The saturation field of the spin-½ Heisenberg J₁–J₂–J₃ chain

Each site n ∈ ℤ has a spin Sₙ of length ½ (ħ = 1), and

H = H₀ − h Sᶻ_total, with H₀ = Σₙ [Sₙ·Sₙ₊₁ + 1.5 Sₙ·Sₙ₊₂ − 1.5 Sₙ·Sₙ₊₃].

Bracket h_sat, the least h at which the polarized state is a ground state.

Bounds are rounded outwards (lower ones down, upper ones up), but values after ≈ are rounded to the nearest.

The polarized state has ⟨H₀⟩ = 1/4 + 1.5 × 1/4 − 1.5 × 1/4 = 0.25 per site. A magnon (one spin lowered by a step) of momentum k costs h + T(k), with T(k) = −1 + cos k + 1.5 cos 2k − 1.5 cos 3k.

With u = cos k, h + T = h − 6u³ + 3u² + 5.5u − 2.5. This is h at k = 0 and h + 1 at k = π. Over all k, the largest root in h occurs at k ≈ 0.635π. Below it a magnon lowers the energy, so h_sat ≥ h₁ = (55 + 48√3)/36 ≈ 3.837179.

For each spin let ν = ½ − Sᶻ and β = S⁺. Then, summing the quadratic form over sites, H = const + β†(h + T)β + V, with

V = Σₙ [νₙνₙ₊₁ + 1.5 νₙνₙ₊₂ − 1.5 νₙνₙ₊₃].

Magnons attract through νₙνₙ₊₃, so h₁ might not suffice.

From above, H is the sum of the translates of

K = (1/3) (S₁·S₂ + S₂·S₃ + S₃·S₄) + (3/4) (S₁·S₃ + S₂·S₄) − (3/2) S₁·S₄ − h[(1/4) (Sᶻ₁ + Sᶻ₂ + Sᶻ₃ + Sᶻ₄)],

whose polarized state lies below all its states with 1, 2, 3 and 4 magnons beyond h ≈ 4.3333, 3.363, 1.444 and 0.000, so h_sat ≤ 4.334. Adding to K the best terms that cancel between translates gives 3.83718.

So 3.83717 ≤ h_sat ≤ 3.83718, which is within 0.00001 of h₁. The upper bound comes from K with the best terms added, by a separate certificate that is not printed.

With coupling g on Sₙ·Sₙ₊₃, the cluster S₁…S₆ confirms each h₁ as h_sat to 0.00001:

g | h₁ | reached at
−0.375 | (95 + 33√33)/72 ≈ 3.9524 | k ≈ 0.594π
−0.75 | (70 + 17√17)/36 ≈ 3.8915 | k ≈ 0.615π
−2.25 | 3.8128 | k ≈ 0.644π
−3 | (11 + 41√41)/72 ≈ 3.7990 | k ≈ 0.649π
−4.5 | 3.7840 | k ≈ 0.654π